Four strictly correlated electrons in a dot of 11 squares

In the continuous plane, the density ρ is constant on unit squares, listed with their lowest corners: A (0,0) 0.25, B (1,0) 0.35, C (2,0) 0.5, D (3,0) 0.65, E (4,0) 0.9, F (1,1) 0.2, G (2,1) 0.3, H (3,1) 0.4, J (2,2) 0.15, K (3,2) 0.2, L (2,3) 0.1. Pairs at distance d repel with w = 1/d. V is the least mean repulsion of any plan, a joint distribution of the 4 positions with density ρ.

Bounds on V are rounded outwards (lower ones down, upper ones up). Gaps come from the printed numbers.

With ∫rρ = (12, 3.9) and ∫r²ρ ≈ 48.17, the mean d² of a pair is at most (2/3)(48.17 − 159.21/4) ≈ 5.58, which would need a fixed centre of mass. As w is falling and convex in d², V ≥ 2.540.

A plan on cell centres becomes a continuous one, with the same distances, when all particles slide together across their cells. This one gives V ≤ 3.346:
probability | cells | d² | repulsion, rounded
0.05 | ACDK | 4, 9, 13, 1, 5, 4 | 0.5000 + 0.3333 + 0.2774 + 1.0000 + 0.4472 + 0.5000 = 3.0579
0.05 | ACEH | 4, 16, 10, 4, 2, 2 | 0.5000 + 0.2500 + 0.3162 + 0.5000 + 0.7071 + 0.7071 = 2.9804
0.15 | ADEG | 9, 16, 5, 1, 2, 5 | 0.3333 + 0.2500 + 0.4472 + 1.0000 + 0.7071 + 0.4472 = 3.1848
0.15 | BDEG | 4, 9, 2, 1, 2, 5 | 0.5000 + 0.3333 + 0.7071 + 1.0000 + 0.7071 + 0.4472 = 3.6947
0.15 | BDEK | 4, 9, 8, 1, 4, 5 | 0.5000 + 0.3333 + 0.3536 + 1.0000 + 0.5000 + 0.4472 = 3.1341
0.05 | BDHL | 4, 5, 10, 1, 10, 5 | 0.5000 + 0.4472 + 0.3162 + 1.0000 + 0.3162 + 0.4472 = 3.0268
0.1 | CDEJ | 1, 4, 4, 1, 5, 8 | 1.0000 + 0.5000 + 0.5000 + 1.0000 + 0.4472 + 0.3536 = 3.8008
0.2 | CEFH | 4, 2, 2, 10, 2, 4 | 0.5000 + 0.7071 + 0.7071 + 0.3162 + 0.7071 + 0.5000 = 3.4375
0.05 | CEHJ | 4, 2, 4, 2, 8, 2 | 0.5000 + 0.7071 + 0.5000 + 0.7071 + 0.3536 + 0.7071 = 3.4749
0.05 | CEHL | 4, 2, 9, 2, 13, 5 | 0.5000 + 0.7071 + 0.3333 + 0.7071 + 0.2774 + 0.4472 = 2.9721

For a lower bound, take any plan and round each coordinate up or down at random, independently and without bias, to a mesh of spacing h. That adds a variance of h²/6 on average, so if w″ ≤ κ the repulsion rises by at most κh²/6 for each pair and axis, or 2κh² in all. Lowering 1/d to (3c² − d²)/(2c³) for d < c makes κ = 2/c³. Whatever the plan, each cell's weight goes equally to its corners, giving node occupations m. So for any potential u on the nodes, the rounded plan costs at least the mesh bound, Σmu + min(repulsion − Σu), minimized over all their configurations. For h = 1 and c = 2.2, with an optimal u rounded:
y = 0, x = 0, 1, 2, 3, 4, 5: m = 0.0625, 0.15, 0.2125, 0.2875, 0.3875, 0.225; u = 0.011, 0.31, 0.628, 0.798, 0.706, 0.397
y = 1, x = 0, 1, 2, 3, 4, 5: m = 0.0625, 0.2, 0.3375, 0.4625, 0.4875, 0.225; u = 0.045, 0.404, 0.756, 0.939, 0.817, 0.49
y = 2, x = 1, 2, 3, 4: m = 0.05, 0.1625, 0.2625, 0.15; u = 0.272, 0.58, 0.721, 0.628
y = 3, x = 2, 3, 4: m = 0.0625, 0.1125, 0.05; u = 0.236, 0.339, 0.28
y = 4, x = 2, 3: m = 0.025, 0.025; u = 0, 0.042
Rounded down, Σmu is 2.5138 and the minimum is 0.1186, with particles at (4, 0), (2, 1), (2, 1) and (4, 2).

Finer meshes, with upper bounds from sliding plans across cells of side h (the best of which stands for V in gap/V), give
h | nodes | c | mesh bound | 2κh², rounded up | V ≥ | V ≤ | gap/V | time
1 | 21 | 2.2 | 2.632 | 0.376 | 2.256 | 3.346 | 35% | 0.04 s
1/2 | 63 | 1.7 | 2.906 | 0.204 | 2.702 | 3.131 | 14% | 0.5 s
1/3 | 127 | 1.6 | 2.958 | 0.109 | 2.849 | 3.088 | 7.7% | 7 s

Averages over the finest plan (uncertified):
one electron in | the others' centre | nearest neighbour
A, around (0.5, 0.5) | (3.4, 1.1) | 2.2
B, around (1.5, 0.5) | (3.6, 1.1) | 1.8
C, around (2.5, 0.5) | (3.2, 1.2) | 1.5
D, around (3.5, 0.5) | (2.9, 1.1) | 1.3
E, around (4.5, 0.5) | (2.6, 1.1) | 1.3
F, around (1.5, 1.5) | (3.6, 0.8) | 1.8
G, around (2.5, 1.5) | (3.1, 0.6) | 1.5
H, around (3.5, 1.5) | (2.8, 0.8) | 1.4
J, around (2.5, 2.5) | (3.3, 0.5) | 1.9
K, around (3.5, 2.5) | (2.8, 0.6) | 1.9
L, around (2.5, 3.5) | (3.2, 0.6) | 2.5